Local-energy lower bounds in the M = 0⁺ sector of charges −3, −1, +4 with masses 4, 1, ∞ in a plane

Particles 1, 2 and 3 have charges −3, −1, +4 and masses 4, 1, ∞, and move in a continuous plane, with 1/r potentials. With ħ = 1,
H = p₁²/8 + p₂²/2 − 12/r₁ − 4/r₂ + 3/r₁₂,
where r₁ and r₂ are measured from particle 3.
The M = 0⁺ sector has angular momentum 0 and even parity under reflection. Its continuum starts at E∞ = −1152, the 1s energy of the pair (1, 3). Bound the bottom E₁ of its spectrum from below without knowing any higher level, with gaps relative to the binding energy B = E∞ − E₁.

Bounds and the final range are rounded outwards (lower ends down, upper ends up). Gaps come from the printed numbers.

Barta's inequality. Take φ = exp(−S), which needn't be normalizable. Writing ψ = φf gives ⟨H⟩ = ∫ |φ|² Σᵢ|∇ᵢf|²/(2mᵢ) + ⟨Hφ/φ⟩, so E₁ is at least the infimum of the local energy Hφ/φ = V + Σᵢ(ΔᵢS − |∇ᵢS|²)/(2mᵢ). The poles of the potential V cancel if S's slope in each distance is exactly that pair's reduced mass times its attraction, divided by ½ (in a plane), here 4 × 12/0.5, 1 × 4/0.5 and −0.8 × 3/0.5. That gives S₀ = 96r₁ + 8r₂ − 4.8r₁₂ and, with θᵢ the angle at particle i,
Hφ/φ = −1198.4 + 115.2 cos θ₁ + 38.4 cos θ₂.
This is least on a straight line, since a stationary triangle would need all three cosines' coefficients to share a strict sign. With particle 1, 2 or 3 in the middle it is −1275.2, −1121.6 or −1044.8, so E₁ ≥ −1275.2. Dropping the repulsion gives −1184, which is better. From above, 111 Hylleraas terms give E₁ ≤ −1154.056, which sets the scale B ≈ 2.056.

Cubic corrections. Take S = S₀ + P/(ℓ² + r₁² + r₂²) with ℓ = 0.02, where the cubic P leaves those slopes unchanged wherever two particles meet. Hφ/φ is concave in P, so the best P solves a convex problem. Its terms were dropped one at a time, always the one least missed on a sample of triangles. The table admits them in the reverse order, and gives the best bound so far:
term added | E₁ ≥ | gap/B
r₂(r₁² − r₁₂²) | −1275.2 | 59
r₂² | −1231 | 37
r₁³ | −1179.9 | 13
[r₁r₂(r₁ + r₂ − r₁₂) + r₁₂(r₁² + r₂²)/2] | −1168.9 | 7.2
r₂³ | −1166.2 | 5.9
r₁₂³ | −1164.6 | 5.1
r₁(r₂² − r₁₂²) | −1162.08 | 3.9
r₁² | −1159.34 | 2.6
r₁₂² | −1159.14 | 2.5
r₁₂(r₁² − r₂²) | −1159.03 | 2.4
With all the terms, ℓ = 0.007 gives −1162.31, ℓ = 0.04 gives −1160.25, ℓ = 0.09 gives −1169.3 and ℓ = 0.2 gives −1183.9.

Certificates. Clearing denominators turns Hφ/φ − E into a polynomial of degree 11, and its Bernstein coefficients are checked to be nonnegative on boxes of size and shape that cover all triangles, however large. With P's coefficients rounded, which can cost a little,
P = 0.11r₂² − 3.6r₂(r₁² − r₁₂²) proves E₁ ≥ −1233.6;
P = 0.02r₂² − 4.6r₁³ − 2.6r₂(r₁² − r₁₂²) proves E₁ ≥ −1181.2;
P = 0.0275r₂² − 6.89r₁³ − 3.27r₂³ − 1.99r₁₂³ − 1.21r₁(r₂² − r₁₂²) − 4.41r₂(r₁² − r₁₂²) + 3.96[r₁r₂(r₁ + r₂ − r₁₂) + r₁₂(r₁² + r₂²)/2] proves E₁ ≥ −1162.12. On a few triangles, the local energy of S₀ compares as follows with that for the last P, whose three parts use the unrounded slopes:
r₁, r₂, r₁₂ | Hφ/φ for S₀ | S's three slopes | V | terms linear in S | quadratic term | Hφ/φ
0.007, 0.014, 0.021 | −1044.8 | 94.6, 10.1, −4.16 | −1857.143 | 1889.279 | −1041.241 | −1009.105
0.007, 0.035, 0.028 | −1275.2 | 95.8, 5.65, −1.22 | −1721.43 | 1759.18 | −1186.00 | −1148.25
0.007, 0.035, 0.042 | −1044.8 | 95.2, 7.22, −1.99 | −1757.1 | 1712.5 | −1099.0 | −1143.6
0.014, 0.007, 0.007 | −1121.6 | 91.2, 9.09, −4.07 | −1000.0 | 1068.0 | −1035.6 | −967.6
0.014, 0.07, 0.07 | −1149.2 | 95.3, 5.24, −0.698 | −871.4 | 861.1 | −1144.6 | −1154.9
0.021, 0.028, 0.035 | −1098.6 | 91.3, 9.45, −2.83 | −628.6 | 560.4 | −1031.3 | −1099.5
0.035, 0.014, 0.028 | −1103.8 | 88.7, 11.1, −3.69 | −521.4 | 611.3 | −990.5 | −900.6
0.042, 0.056, 0.07 | −1098.6 | 90.4, 9.39, −2.38 | −314.3 | 262.7 | −1018.2 | −1069.8

What holds the cubic bound down at ℓ = 0.02. The dual optimum (uncertified) is a distribution over the triangles where Hφ/φ is least. Each row merges nearby triangles and shows the heaviest:
weight | r₁, r₂, r₁₂
81% | infinitely large, as ≈ 0 : 1.00 : 1.00 (flat)
12% | 0.0103, 0.0343, 0.0406
3% | 0.0002, 0.0290, 0.0288 (flat)
2% | 0.00982, 0.00982, ≈ 0 (flat)
2% | infinitely large, as 0.60 : 1.00 : 0.40 (flat)
< 1% | all others

Higher degrees. Take S = S₀ + P/(ℓ² + r₁² + r₂²)ⁿ, with P of degree 2n + 1 and ℓ from a coarse scan:
n | coefficients | ℓ | E₁ ≥ | gap/B | seconds
1 | 10 | 0.02 | −1159.03 | 2.4 | 2
2 | 40 | 0.02 | −1154.607 | 0.27 | 20
3 | 98 | 0.03 | −1154.18 | 0.060 | 80
So −1154.18 ≤ E₁ ≤ −1154.056. The binding energy lies between 2.056 and 2.180.